A particle in a polyomino of 21 squares

· · · A · · · ·
· · B C · · · ·
· · · D E · · ·
· F G H I J K ·
L M N O P Q R S
· · · T U · · ·

A to U are unit squares. Bound the lowest eigenvalue λ of the continuum −∇² in the lettered region, with ψ = 0 on its walls. Where is the coarse lower bound's slack?

Bounds are rounded outwards (lower ones down, upper ones up). Gaps come from the printed bounds.

Enlarging the region lowers λ, so the enclosing 8×6 box gives λ ≥ π²(1/64 + 1/36) ≥ 0.4283. Rounding it into a disc of the same area 21 also lowers it (Faber–Krahn), so λ ≥ 2.4048²π/21 ≥ 0.8651. Along a wall-to-wall chord of length ℓ, the kinetic energy is at least π²/ℓ² per unit probability. Summed over the axis-parallel chords through a point, 1/ℓ² is 1/64 + 1/36 = 25/576 in O; 1/36 + 1/36 = 1/18 in H; 1/64 + 1/16 = 5/64 in P; 1/36 + 1/16 = 13/144 in I; 1/64 + 1/4 = 17/64 in M, N, Q and R; 1/36 + 1/4 = 5/18 in C, D, F, G, J, K and T; and no less in A, B, E, L, S and U. So λ ≥ 25π²/576 ≥ 0.4283.

The inscribed 6×2 rectangle FGHIJKMNOPQR gives λ ≤ 5π²/18 ≤ 2.742. A better trial state mixes the normalized ground states of two rectangles, each extended by zero: u₁ on FGHIJKMNOPQR (6×2, level 2.742) and u₂ on DEHIOPTU (2×4, level 3.085). Where they overlap, (∫uᵢuⱼ, ∫∇uᵢ·∇uⱼ) is (0.607, 0.542) for u₁u₂. These are rounded to the safe side, and ψ = 5u₁ + 4u₂ has ∫ψ² ≥ 65.28 and ∫|∇ψ|² ≤ 139.59, so λ ≤ 2.139.

Hersch's method gives each shared edge its own number p, and adds p∫ψ² over that edge to the energy on one side and −p∫ψ² on the other, which changes nothing in total. Each square then separates into intervals with these Robin coefficients at their ends (∞ at walls), and λ is at least the lowest square's level. The table gives each interval's two coefficients and its ground state, with rounded constants and coordinates measured within the square, and adds up the exact levels, each rounded down.

square | x ends: ground state | y ends: ground state | level ≥
A | (∞, ∞): sin(πx) | (−2.9, ∞): sinh(2.88(1−y)) | 9.869 − 8.306 = 1.563
B | (∞, −2.9): sinh(2.88x) | (∞, ∞): sin(πy) | −8.306 + 9.869 = 1.563
C | (2.9, ∞): sin(2.44(1−x)) | (−2.1, 2.9): sinh(2.09(1−y) + 0.91) | 5.962 − 4.367 = 1.595
D | (∞, 0.2): sin(1.69x) | (−1.2, 2.1): sinh(1.13(1−y) + 0.60) | 2.851 − 1.269 = 1.582
E | (−0.2, ∞): sin(1.43(1−x)) | (−1.1, ∞): sinh(0.553(1−y)) | 2.050 − 0.307 = 1.743
F | (∞, −1.1): sinh(0.553x) | (−0.2, ∞): sin(1.43(1−y)) | −0.307 + 2.050 = 1.743
G | (1.1, −1): sinh(0.985x + 1.4) | (0.1, ∞): sin(1.63(1−y)) | −0.970 + 2.663 = 1.693
H | (1, 0): cos(0.860(1−x)) | (0, 1.2): cos(0.918y) | 0.740 + 0.842 = 1.582
I | (0, 1): cos(0.860x) | (0, 1.1): cos(0.890y) | 0.740 + 0.792 = 1.532
J | (−1, 1.1): sinh(0.985(1−x) + 1.4) | (0.1, ∞): sin(1.63(1−y)) | −0.970 + 2.663 = 1.693
K | (−1.1, ∞): sinh(0.553(1−x)) | (−0.2, ∞): sin(1.43(1−y)) | −0.307 + 2.050 = 1.743
L | (∞, −2.9): sinh(2.88x) | (∞, ∞): sin(πy) | −8.306 + 9.869 = 1.563
M | (2.9, −1.2): sinh(1.08x + 0.39) | (∞, 0.2): sin(1.69y) | −1.166 + 2.851 = 1.685
N | (1.2, −0.9): sinh(0.844x + 0.87) | (∞, −0.1): sin(1.50y) | −0.712 + 2.263 = 1.551
O | (0.9, 0): cos(0.827(1−x)) | (1.2, 0): cos(0.918(1−y)) | 0.684 + 0.842 = 1.526
P | (0, 0.9): cos(0.827x) | (1.2, 0): cos(0.918(1−y)) | 0.684 + 0.842 = 1.526
Q | (−0.9, 1.2): sinh(0.844(1−x) + 0.87) | (∞, −0.1): sin(1.50y) | −0.712 + 2.263 = 1.551
R | (−1.2, 2.9): sinh(1.08(1−x) + 0.39) | (∞, 0.2): sin(1.69y) | −1.166 + 2.851 = 1.685
S | (−2.9, ∞): sinh(2.88(1−x)) | (∞, ∞): sin(πy) | −8.306 + 9.869 = 1.563
T | (∞, 0): sin(πx/2) | (∞, −1.2): sinh(0.790y) | 2.467 − 0.625 = 1.842
U | (0, ∞): cos(πx/2) | (∞, −1.2): sinh(0.790y) | 2.467 − 0.625 = 1.842

Hence λ ≥ 1.526, set by O and P. Subdividing tightens this. Each row below uses the optimal p on its grid for the lower bound, and Rayleigh–Ritz with piecewise biquadratic functions for the upper one. Graded parts grow as 1:3:5:… from both ends.

parts per side | numbers p | functions | lower | upper | gap/upper | time
1 | 27 | 55 | 1.581 | 1.776 | 11% | 6 ms
2 equal | 138 | 277 | 1.653 | 1.755 | 5.8% | 20 ms
4 equal | 612 | 1225 | 1.698 | 1.746 | 2.7% | 40 ms
8 equal | 2568 | 5137 | 1.721 | 1.743 | 1.3% | 0.2 s
8 graded | 2568 | 5137 | 1.729 | 1.741 | 0.69% | 0.2 s
16 graded | 10512 | 21025 | 1.7374 | 1.7406 | 0.18% | 1.0 s

The certificate's 1.526 closes 75% of the gap between Faber–Krahn's 0.8651 and the upper bound 1.7406.

With undivided squares, the best p makes all 21 levels equal, and their Lagrange multipliers act as probabilities. On the best trial state the 21 inequalities have a total slack of 1.7406 − 1.581 ≈ 0.16. The shares, uncertified, are:

square | multiplier | trial probability | slack
H | 18.0% | 18.6% | 19.1%
I | 18.0% | 18.5% | 19.3%
O | 17.4% | 18.3% | 17.9%
P | 17.4% | 18.2% | 17.9%
G | 4.2% | 4.0% | 2.7%
N | 4.1% | 3.9% | 2.6%
J, Q (each) | 4.2% | 3.9% | 2.6%
D | 3.2% | 2.6% | 5.1%
E | 2.8% | 2.3% | 3.4%
T, U (each) | 2.4% | 2.1% | 2.6%
C | 0.1% | <0.1% | 0.8%
the other eight together | 1.6% | 1.6% | 0.8%